A Schur complement for hard-core bosons on a triangle with a tail

The bonds ⟨ij⟩ are 1–2, 1–3, 2–3, 3–4. N bosons, at most one to a site, have H = Σ [V nᵢnⱼ − t(bᵢ†bⱼ + bⱼ†bᵢ)]. Enclose the lowest eigenvalue E₀ for
  (a) N = 2; t = 2; V = −1
  (b) N = 2; t = 1; V = −2
  (c) N = 2; t = 1; V = 4
  (d) N = 2; t = 2 on 1–2 and 1 elsewhere; V = 6 on 1–2, 1 on 3–4 and 2 elsewhere

Bounds, including intermediate ones, are rounded outwards (lower ones down, upper ones up). Percentages come from the rounded numbers as printed.

(a) No off-diagonal element is positive, so by Perron–Frobenius some ground state is nonnegative and has every symmetry. Up to the site permutation (1 2), the amplitudes (with their weights) are ψ₁ on 1100 (1), ψ₂ on 1010 (2), ψ₃ on 1001 (2), ψ₄ on 0011 (1). The weight w counts the configurations that share an amplitude. H is symmetric for the squared norm Σ wψ², and ⟨H⟩ = Σ wψ(Hψ)/Σ wψ². On the amplitudes, H acts as
  (Hψ)₁ = −ψ₁ − 4ψ₂
  (Hψ)₂ = −2ψ₁ − 3ψ₂ − 2ψ₃
  (Hψ)₃ = −2ψ₂ − 2ψ₃ − 2ψ₄
  (Hψ)₄ = −4ψ₃ − ψ₄

Single out ψ₂, which has the lowest diagonal entry. Call its index a, and write Hₐₖ for the coefficient of ψₖ in (Hψ)ₐ. The block Q of the other amplitudes has no positive off-diagonal element. So for any positive vector u, it exceeds the diagonal matrix of the ratios dₖ = (Qu)ₖ/uₖ by a sum of squares. Eliminating those amplitudes then proves H ≥ E, if E is below every dₖ and Σₖ HₐₖHₖₐ/(dₖ − E) ≤ Hₐₐ − E. With u = (1, …, 1) the ratios are −1, −4, −5, and E = −6.28 passes:
  8/(−1 + 6.28) + 4/(−4 + 6.28) ≤ 3.2696 ≤ −3 + 6.28 = 3.28.

With u = (29, 29, 23) the ratios are −1, −104/29, −139/23, and E = −6.14 passes:
  8/(−1 + 6.14) + 4/(−104/29 + 6.14) ≤ 3.1228 ≤ −3 + 6.14 = 3.14.

For an upper bound, ψ = (4, 5, 4, 3) has Hψ = (−24, −31, −24, −19) and ⟨H⟩ = (−96 − 310 − 192 − 57)/(16 + 50 + 32 + 9) = −655/107 ≤ −6.1214. Second-order perturbation theory, Hₐₐ − Σₖ HₐₖHₖₐ/(Hₖₖ − Hₐₐ), gives −3 − 4 − 4 = −11, provably too low.

Hence −6.14 ≤ E₀ ≤ −6.1214, a gap of 0.36% of the trial energy's depth below the best unsymmetrized configuration (at −1). Numerically (uncertified) E₀ ≈ −6.1231, so the lower bound has 91% of the slack.

(b) Now
  (Hψ)₁ = −2ψ₁ − 2ψ₂
  (Hψ)₂ = −ψ₁ − 3ψ₂ − ψ₃
  (Hψ)₃ = −ψ₂ − ψ₃ − ψ₄
  (Hψ)₄ = −2ψ₃ − 2ψ₄

Single out ψ₂. With u = (1, …, 1) the ratios are −2, −2, −4, and E = −4.31 passes:
  2/(−2 + 4.31) + 1/(−2 + 4.31) ≤ 1.2988 ≤ −3 + 4.31 = 1.31.

With u = (21, 10, 9) the ratios are −2, −19/10, −38/9, and E = −4.3 passes:
  2/(−2 + 4.3) + 1/(−19/10 + 4.3) ≤ 1.2863 ≤ −3 + 4.3 = 1.3.

For an upper bound, ψ = (10, 12, 5, 4) has Hψ = (−44, −51, −21, −18) and ⟨H⟩ = (−440 − 1224 − 210 − 72)/(100 + 288 + 50 + 16) = −973/227 ≤ −4.2863. Second-order perturbation theory gives −3 − 2 − 1/2 = −5.5, provably too low.

Hence −4.3 ≤ E₀ ≤ −4.2863, a gap of 0.60% of the trial energy's depth below the best unsymmetrized configuration (at −2). Numerically E₀ ≈ −4.2882, so the lower bound has 86% of the slack.

(c) Now
  (Hψ)₁ = 4ψ₁ − 2ψ₂
  (Hψ)₂ = −ψ₁ + 3ψ₂ − ψ₃
  (Hψ)₃ = −ψ₂ − ψ₃ − ψ₄
  (Hψ)₄ = −2ψ₃ + 4ψ₄

Single out ψ₃. With u = (1, …, 1) the ratios are 2, 2, 4, and E = −1.64 passes:
  1/(2 + 1.64) + 2/(4 + 1.64) ≤ 0.6294 ≤ −1 + 1.64 = 0.64.

With u = (1, 2, 3) the ratios are 0, 5/2, 4, and E = −1.61 passes:
  1/(5/2 + 1.61) + 2/(4 + 1.61) ≤ 0.5999 ≤ −1 + 1.61 = 0.61.

For an upper bound, ψ = (1, 4, 17, 6) has Hψ = (−4, −6, −27, −10) and ⟨H⟩ = (−4 − 48 − 918 − 60)/(1 + 32 + 578 + 36) = −1030/647 ≤ −1.5919. Second-order perturbation theory gives −1 − 1/4 − 2/5 = −1.65, provably too low.

Hence −1.61 ≤ E₀ ≤ −1.5919, a gap of 1.1% of the trial energy's depth below the best unsymmetrized configuration (at 0). Numerically E₀ ≈ −1.5936, so the lower bound has 91% of the slack.

(d) Now
  (Hψ)₁ = 6ψ₁ − 2ψ₂
  (Hψ)₂ = −ψ₁ − ψ₃
  (Hψ)₃ = −ψ₂ − 2ψ₃ − ψ₄
  (Hψ)₄ = −2ψ₃ + ψ₄

Single out ψ₃. With u = (1, …, 1) the ratios are 4, −1, 1, and E = −3 passes:
  1/(−1 + 3) + 2/(1 + 3) ≤ 1.0000 ≤ −2 + 3 = 1.

With u = (4, 15, 20) the ratios are −3/2, −4/15, 1, and E = −2.9 passes:
  1/(−4/15 + 2.9) + 2/(1 + 2.9) ≤ 0.8926 ≤ −2 + 2.9 = 0.9.

For an upper bound, ψ = (1, 4, 10, 5) has Hψ = (−2, −11, −29, −15) and ⟨H⟩ = (−2 − 88 − 580 − 75)/(1 + 32 + 200 + 25) = −745/258 ≤ −2.8875. Second-order perturbation theory gives −2 − 1/2 − 2/3 ≈ −3.167, provably too low.

Hence −2.9 ≤ E₀ ≤ −2.8875, a gap of 0.43% of the trial energy's depth below the best unsymmetrized configuration (at 0). Numerically E₀ ≈ −2.8895, so the lower bound has 84% of the slack.